Certifying the spin gap of a ring of 11 sites in the Hubbard model

The 11 sites have one orbital each, and the 11 bonds are 1–2–…–11 and 1–11. The Hamiltonian is H = −t Σ hᵢⱼ + U Σ nᵢ↑nᵢ↓, where hᵢⱼ = Σσ (c†ᵢσ cⱼσ + h.c.) hops along a bond. Here t = 1 and U = 8, so energies are in units of t.

For 10 electrons in this finite lattice model, E(S) is the lowest energy with total spin S. Which spin lies lowest, and by how much?

Bounds are rounded outwards (lower ones down, upper ones up). Gaps and ratios come from the rounded numbers.

The one-electron levels are −2, −1.6825 (twice), −0.8308 (twice), 0.2846 (twice), 1.3097 (twice) and 1.9190 (twice), so 10 free electrons close a shell below a gap of 1.1154. The table has the first four of the six possible spins.

S | multiplets | free electrons | E(S) ≤ (Lanczos vector)
0 | 60,984 | −14.05 | −5.301
1 | 98,010 | −12.94 | −4.941
2 | 45,375 | −11.82 | −4.583
3 | 8,470 | −8.83 | −3.709

The trial states suggest Δ = E(1) − E(0) ≈ 0.360, but a positive lower bound on Δ needs a lower bound on E(1) above −5.301. We minimize ⟨H⟩ over moments for which ⟨A†B⟩ is a positive semidefinite matrix, and verify the dual solution in interval arithmetic. The sector enters as ⟨A†Z⟩ = 0 for Z = Σnᵢ − 10 and the total Sᶻ − S and S⁺, which annihilate a multiplet's top state. Moments are averaged over the 22 permutations of the sites that preserve H. Rung 0 draws A and B from 1, cᵢσ, nᵢ, nᵢ↑nᵢ↓, cᵢ↑cᵢ↓ and the spins Sᵢ, and each later rung adds a family, all together with adjoints, spin-rotated images and i ↔ j.

rung | added | moments | seconds | E(0) ≥ | E(1) ≥ | Δ ≥ | Δ ≤
0 | – | 32 and 53 | 0.09 | −14.054 | −12.938 | −7.637 | 9.113
1 | nᵢ↓cᵢ↑ on the 11 sites | 42 and 73 | 0.1 | −6.998 | −6.827 | −1.526 | 2.057
2 | Sᶻᵢcⱼ↑ + S⁻ᵢcⱼ↓ on the 11 bonds | 75 and 140 | 0.3 | −6.224 | −5.979 | −0.678 | 1.283
3 | Sᶻᵢcₖ↑ + S⁻ᵢcₖ↓ on the 11 pairs i, k two bonds apart | 125 and 247 | 0.6 | −5.985 | −5.825 | −0.524 | 1.044
4 | c†c and cc on all 55 pairs (the D, Q and G conditions) | 325 and 762 | 10 | −5.924 | −5.721 | −0.420 | 0.983
5 | Sᶻᵢ(nⱼ↓ − ½)cⱼ↑ + S⁻ᵢ(nⱼ↑ − ½)cⱼ↓ on the 11 bonds | 389 and 891 | 14 | −5.691 | −5.484 | −0.183 | 0.750
6 | nᵢcⱼ↑ on the 11 bonds | 461 and 1038 | 11 | −5.589 | −5.381 | −0.080 | 0.648
7 | S⁺ᵢcⱼ↓ on the 11 bonds | 471 and 1232 | 14 | −5.589 | −5.368 | −0.067 | 0.648

No rung proves Δ > 0: the last leaves 0.427 between the bounds on E(1), which is 1.2 times the expected gap. The differences of each rung's two lower bounds, 0.171, 0.245, 0.160, 0.203, 0.207, 0.208 and 0.221 from rung 1 on, are only estimates. At rung 7, a rotation-invariant mixture with only ⟨S²⟩ ≥ 2 has 471 moments and gives E(1) ≥ −5.576, a loss of 0.208. Keeping Sᶻ = 1 but dropping the condition on S⁺ gives −5.368, with no loss at these digits.

Some uncertified moments at rung 7, beside the symmetry-averaged trial states', are:

moment | S = 0, optimum | S = 0, trial | S = 1, optimum | S = 1, trial
⟨Sᶻ₁⟩ | 0.000 | 0.000 | 0.091 | 0.091
⟨h₁₂⟩ | 0.787 | 0.748 | 0.750 | 0.689
electrons per orbital at −1.6825 | 1.615 | 1.580 | 1.594 | 1.555
electrons per orbital at −0.8308 | 1.402 | 1.422 | 1.266 | 1.214
electrons per orbital at 0.2846 | 0.505 | 0.412 | 0.667 | 0.649
electrons per orbital at 1.3097 | 0.314 | 0.420 | 0.318 | 0.409

For other values of U the first rungs give these lower bounds on Δ.

U | E(0) ≤ | E(1) ≤ | difference | rung 1 | rung 2 | rung 3 | rung 4 | rung 5 | rung 6 | rung 7
−8 | −43.591 | −38.362 | 5.229 | 2.981 | 3.450 | 3.663 | 4.193 | 4.260 | 4.311 | 4.491
−2 | −19.352 | −17.980 | 1.372 | 0.466 | 0.544 | 0.641 | 1.128 | 1.129 | 1.136 | 1.141
1 | −11.959 | −10.943 | 1.016 | 0.535 | 0.741 | 0.763 | 0.950 | 0.951 | 0.953 | 0.955
2 | −10.217 | −9.328 | 0.889 | −0.015 | 0.377 | 0.430 | 0.669 | 0.677 | 0.687 | 0.693
4 | −7.718 | −7.095 | 0.623 | −0.852 | −0.209 | −0.107 | 0.080 | 0.159 | 0.187 | 0.197
16 | −3.725 | −3.508 | 0.217 | −1.769 | −0.836 | −0.619 | −0.552 | −0.242 | −0.052 | −0.044